Four charged spinless bosons on a sphere

Four charged spinless bosons move on a continuous sphere of radius R = 1.5 bohr. In units of R and ħ²/mR², and with angular momenta l, H = Σ½lᵢ² + ΣV over six pairs, with V = 1.5/r along the chord r. E is the lowest level of symmetry Sᵉ.

Bounds are rounded outwards (lower ones down, upper ones up); a tiny safety margin can shift even round values. Gaps come from the printed numbers.

Shells l = 0, 1, 2, 3, … have energies 0, 1, 3, 6, … This symmetry first occurs in the configuration s⁴, and has 1, 1, 1, 1, 1, 2, 2, … multiplets at kinetic energies 0, 2, 4, 5, 6, 8, 9, … So r ≤ 2 gives E ≥ 0 + 6 × 0.75 = 4.5.

In Legendre polynomials 1/r = ΣPₖ and r = 4/3 − (4/5)P₁ − (4/21)P₂ − … By exchange symmetry and angular momentum J, that state and the first of some other symmetries have these numbers of pairs.
pair | J | ⟨1/r⟩ = ⟨P₀⟩ + ⟨P₁⟩ + … | ⟨r⟩ | Sᵉ | P° | Dᵉ | F°
s², symmetric | 0 | 1 | 4/3 | 6 | 3 | 1 | 0
sp, symmetric | 1 | 1 + 1/3 = 4/3 | 16/15 | 0 | 3 | 4 | 3
p², symmetric | 2 | 1 + 0 + 1/25 = 26/25 | 232/175 | 0 | 0 | 1 | 3
For Sᵉ, first order is 0 + 1.5 × (6.0000), so E ≤ 9.001. Bazley's V ≥ Π(ΠV⁻¹Π)⁻¹Π, with Π projecting on this configuration, puts 1/⟨r⟩ for ⟨1/r⟩, giving 0 + 1.5 × (4.5000) ≈ 6.750, but the untouched levels start at 2, so only that much is proved.

Projecting V + c on all products under a kinetic cut leaves the others above cut − 6c. For example 1/(V + 4) ≈ 0.189 − 0.0362P₁ − 0.0247P₂ − 0.0180P₃ − … Against Rayleigh–Ritz there, relative to the Coulomb shift 7.69:
cut | multiplets | c | lower | upper | gap | time
4 | 2 | 0 | 4.000 | 8.172 | 54% | 7 ms
8 | 5 | 0 | 7.437 | 7.811 | 4.9% | 30 ms
14 | 14 | 1 | 7.541 | 7.717 | 2.3% | 0.096 s
22 | 29 | 2.3 | 7.583 | 7.696 | 1.5% | 0.34 s
32 | 59 | 4 | 7.605 | 7.687 | 1.1% | 3.0 s
At the last cut c = 0 would give 7.576. Altogether 7.605 ≤ E ≤ 7.687. In the trial state's main configurations, the projected (and trial) state has weight 0.805 (0.788) in s⁴, 0.153 (0.160) in s²p², 0.019 (0.023) in sp²d, 0.013 (0.016) in s²d² and 0.004 (0.005) in p⁴, and its pairs average P₁ ≈ −0.159 (−0.163), P₂ ≈ −0.039 (−0.044) and P₃ ≈ −0.006 (−0.008).

The same method encloses those other symmetries' lowest levels.
symmetry | first in | first order | lowest level | against E
P° | s³p | 1 + 1.5 × (3.0000 + 4.0000) ≈ 11.500 | [9.49, 9.66] | 1.803 to 2.055 above
Dᵉ | s²p² | 2 + 1.5 × (1.0000 + 5.3333 + 1.0400) ≈ 13.060 | [10.36, 10.52] | 2.673 to 2.915 above
F° | sp³ | 3 + 1.5 × (4.0000 + 3.1200) ≈ 13.680 | [11.11, 11.23] | 3.423 to 3.625 above